Building the Kantorovich potential of four electrons on 8 sites of a honeycomb lattice

A finite lattice model has four electrons, at most one per site. Along two unit vectors at 60°, the sites are A (2,0), B (3,0), C (1,1), D (3,1), E (1,2), F (2,2), G (0,3), H (2,3):

   A B
  C   D
   E F
  G   H

The softened Coulomb pair energy 120/√(r² + 1) is rounded to w = 85, 60, 54, 42, 38 at squared distances r² = 1, 3, 4, 7, 9. The mean occupations are ρ = A 0.2, B 0.3, C 0.2, D 0.6, E 0.5, F 0.8, G 0.5, H 0.9. A plan is a mixture of configurations (lists of occupied sites) with these means, and V is the least mean repulsion of any plan. No quantum state with these occupations has less.

The pair energies are
   B  C  D  E  F  G  H
A 85 85 60 60 54 42 38
B    60 85 54 60 38 42
C       54 85 60 60 42
D          60 85 42 60
E             85 85 60
F                60 85
G                   54

Given any potential u on the sites, call a configuration's repulsion minus its sum of u its net energy. If c is the lowest of the 70 net energies, averaging gives V ≥ c + Σ u_i ρ_i. Start from the Fermi–Amaldi potential, 3/4 of Σ_{j≠i} w_ij ρ_j, rounded: u = A 155, B 159, C 169, D 166, E 184, F 181, G 147, H 142. The lowest is BCGH, with c = 296 − 159 − 169 − 147 − 142 = −321, so V ≥ −321 + 650.2 = 329.2.

If every lowest configuration has at most k electrons in a set S, but ρ(S) > k, raising u on S by δ gains δ(ρ(S) − k), until a fuller configuration ties. Each step scans many sets for an S with a large gain. It lists the configurations that are lowest, then one that ties with them soonest and its present net energy.
1. S = EFGH has ρ = 2.7 but gets 2 from BCGH. BEGH has 3 there, at 333 − 159 − 184 − 147 − 142 = −299, so δ = 22. Now u = (155, 159, 169, 166, 206, 203, 169, 164), c = −365, V ≥ 344.6.
2. S = DEFH has ρ = 2.8 but gets at most 2 from BCGH, BEGH. ADEH has 3 there, at 338 − 155 − 166 − 206 − 164 = −353, so δ = 12. Now u = (155, 159, 169, 178, 218, 215, 169, 176), c = −389, V ≥ 354.2.
3. S = DFH has ρ = 2.3 but gets at most 2 from ADEH, BEGH. CDFH has 3 there, at 386 − 169 − 178 − 215 − 176 = −352, so δ = 37. Now u = (155, 159, 169, 215, 218, 252, 169, 213), c = −463, V ≥ 365.3.
4. S = BCEG has ρ = 1.5 but gets 1 from ADEH, CDFH, DEFH, DFGH. BEFH has 2 there, at 386 − 159 − 218 − 252 − 213 = −456, so δ = 7. Now u = (155, 166, 176, 215, 225, 252, 176, 213), c = −470, V ≥ 368.8.
5. S = ACEFG has ρ = 2.2 but gets 2 from ADEH, BEFH, CDFH, DEFH, DFGH. AEFH has 3 there, at 382 − 155 − 225 − 252 − 213 = −463, so δ = 7. Now u = (162, 166, 183, 215, 232, 259, 183, 213), c = −484, V ≥ 370.2.
6. S = ABCDEFG has ρ = 3.1 but gets 3 from ADEH, AEFH, AFGH, BEFH, CDFH, DEFH, DFGH. CDFG has 4 there, at 361 − 183 − 215 − 259 − 183 = −479, so δ = 5. Now u = (167, 171, 188, 220, 237, 264, 188, 213), c = −499, V ≥ 370.7.
7. S = CEGH has ρ = 2.1 but gets 2 from ADEH, AEFH, AFGH, BEFH, CDFG, CDFH, DEFH, DFGH. CDEH has 3 there, at 361 − 188 − 220 − 237 − 213 = −497, so δ = 2. Now u = (167, 171, 190, 220, 239, 264, 190, 215), c = −503, V ≥ 370.9.

The lowest configurations can now be mixed into ρ, and such a plan attains the bound:
probability | configuration | repulsion | sum of u
0.3 | BEFH | 54 + 60 + 42 + 85 + 60 + 85 = 386 | 889
0.3 | DFGH | 85 + 42 + 60 + 60 + 85 + 54 = 386 | 889
0.1 | ADEH | 60 + 60 + 38 + 60 + 60 + 60 = 338 | 841
0.1 | AFGH | 54 + 42 + 38 + 60 + 85 + 54 = 333 | 836
0.1 | CDEH | 54 + 85 + 42 + 60 + 60 + 60 = 361 | 864
0.1 | CDFG | 54 + 60 + 60 + 85 + 42 + 60 = 361 | 864
Hence V = 0.3·386 + 0.3·386 + 0.1·338 + 0.1·333 + 0.1·361 + 0.1·361 = 370.9, which is 62.61 below the mean field, Σ_{i<j} w_ij ρ_i ρ_j = 433.51. Relative to that 62.61, the gap was 67% initially, 27% after step 2, 3.4% after step 4 and 0.32% after step 6.

Other starting points would have given:
trial potential | u, rounded | lowest | V ≥ | gap
zero | 0, 0, 0, 0, 0, 0, 0, 0 | ADGH, BCGH | 296 | 120%
the Hartree potential Σ_{j≠i} w_ij ρ_j | 207, 212, 226, 221, 246, 241, 196, 190 | BCFG | 330.6 | 64%
the potential of ρ less the one unit of charge nearest the site (its own first) | 146, 152, 160, 187, 203, 224, 154, 181 | ADEH | 360.6 | 16%